The C1–N2 π bond order in formaldazine from density matrices under an energy cap

Formaldazine, C₂H₄N₂, is the planar all-trans zigzag CH₂–N–N–CH₂, numbered 1 to 4 in that order. Its chain bonds lie in the yz plane at ±30° to +y, with the even atoms towards +z, and all its angles are 120°. Its bonds, and their symmetric copies, are C1–N2 = 1.27, N2–N3 = 1.37 and C–H = 1.09 Å. Ĥ is the Coulomb Hamiltonian of 4 π electrons (26 more are frozen) in 4 orbitals: π₁² π₂² of Hartree–Fock (RHF) in cc-pVDZ, and the 2 virtual π combinations closest to the STO-3G space. Its rounded integrals define a finite-basis problem, not the continuum one. Energies are in mEh, with totals counted from E(RHF) = −186.895 Eh. The Fock levels are π₁ −539 (36% each on N2 and N3), π₂ −380 (29% each on C1 and C4), π₃ 194 (36% each on C1 and C4) and π₄ 332 (29% each on N2 and N3). Percentages are uncertified weights of orbitals on atoms and, below, of vectors in excitations i → a of the RHF determinant (only the largest are listed).

ψ is the lowest of 12 ¹Ag states (in C₂h), and A is the C1–N2 π bond order, ½(u†v + v†u) summed over spin, for their atomic p_x orbitals u and v, averaged over its C₂h images. Operators are projected on these states. Atomic orbitals are the valence STO-3G functions, projected on the active orbitals and Löwdin-orthogonalized. Enclose ⟨A⟩ in ψ by semidefinite programs over the 50 elements of the one- and two-electron density matrices, given the electron number N, the spin S and an upper bound U on the energy. Bounds are rounded outwards. Widths are taken from the printed bounds; other table entries, intermediate steps and diagnostics use unrounded values.

The one-electron matrix of A has the rounded eigenvalues −0.25 (×2), 0.25 (×2). Filling the unrounded ones from either end with 2 pairs gives A₋ = −1 ≤ A ≤ A₊ = 1. Shell by shell, RHF gives 2×0.2266 (π₁) + 2×0.2462 (π₂) ≈ 0.946. Every state has ⟨O†O⟩ ≥ 0 for O ~ aa (D), a†a† (Q) and a†a (G), and ⟨O†O + OO†⟩ ≥ 0 for aaa (T1) and a†aa (T2). For O ~ a†a that keep its spin and spatial symmetry, the eigenstate ψ also obeys 2 Brillouin equations ⟨[Ĥ, O]⟩ = 0 (B) and, being the lowest, stability, ⟨[O†, [Ĥ, O]]⟩ ≥ 0 (St). So ⟨A⟩ lies between the extremes of A over all density matrices that pass these tests and have ⟨Ĥ⟩ ≤ U; no gap is needed. With U = −59.46, from full CI, verified dual solutions give these intervals, whose widths are in units of 0.0658, the distance from RHF's 0.9456 to the uncertified true 0.8798:
conditions | largest block | seconds | energy ≥ | ⟨A⟩ | width
D and occupations ≤ 2 | 6 | 0.057 | −513 | [0.12, A₊] | 13
DQ | 6 | 0.065 | −82 | [0.65, 0.96] | 4.7
DQG | 8 | 0.098 | −61.0 | [0.845, 0.904] | 0.90
DQG + B | 8 | 0.10 | −61.0 | [0.850, 0.898] | 0.73
DQG + T1 + T2 | 32 | 0.34 | −59.467 | [0.8780, 0.8816] | 0.055
DQG + T1 + T2 + B | 32 | 0.28 | −59.467 | [0.8782, 0.8813] | 0.047

B removes 19% of the DQG width. It cannot raise the energy bound, since the relaxed set is closed under orbital rotations. T1 and T2 take the distance from that bound to U from 1.54 to 0.007, for which a square-root law predicts a width of 0.059×√(0.007/1.54) ≈ 0.0040; it is 0.0036. Keeping occupations between 0 and 2, DQG + B gives [0.841, 0.900] without D, [0.842, 0.899] without Q and [0.67, 0.94] without G.

On states of this N and S, with the squares O†O sorted by O's spin, the DQG certificates read, with rounded multipliers, A − 0.845 ⪰ 0.0107(U − Ĥ) + squares, whose mean in ψ includes 31% from triplet G, 27% from singlet D and 21% from singlet G; and 0.904 − A ⪰ 0.00818(U − Ĥ) + squares, whose mean in ψ includes 46% from triplet G, 26% from singlet G and 18% from singlet D. DQG's extreme one-electron density matrices (uncertified) differ most in:
element | of A | at the minimum | in ψ | at the maximum
π₁–π₃ | 0.106 | −0.011 | 0.035 | 0.062
π₂–π₄ | 0.043 | −0.045 | −0.004 | 0.013
π₂ | 0.246 | 1.878 | 1.906 | 1.932
π₃ | −0.227 | 0.120 | 0.091 | 0.070
The minimum has |⟨[Ĥ, O]⟩| = 36 for the rotation of π₁ into π₃, and a violated doublet T2 condition, led by a†(π₂) a(π₃) a(π₁). The maximum has |⟨[Ĥ, O]⟩| = 42 for the rotation of π₁ into π₃, and a violated doublet T2 condition, led by a†(π₂) a(π₁) a(π₃).

Looser caps give these intervals, beside the extremes over genuine states under the same cap:
cap U | all ¹Ag states (uncertified) | DQG | DQG + B | DQG + B + St
none | – | [A₋, A₊] | [−0.82, 0.95] | [−0.07, 0.95]
0 (RHF) | [0.62, 0.99] | [0.61, 1.00] | [0.64, 0.95] | [0.64, 0.95]
−57.3 (CISD) | [0.843, 0.911] | [0.826, 0.917] | [0.834, 0.908] | [0.834, 0.908]
−59.46 (full CI) | [0.8780, 0.8816] | [0.845, 0.904] | [0.850, 0.898] | [0.850, 0.898]

Under the RHF cap, DQG + B gives a narrower interval than perfect knowledge of which density matrices belong to states would. With no cap, B and St leave 51% of DQG's interval, and B alone 88%. The RHF value, 0.94557, is first excluded by DQG, and DQG + T1 + T2 + B proves that correlation in this space lowers ⟨A⟩ by 0.0642 to 0.0674.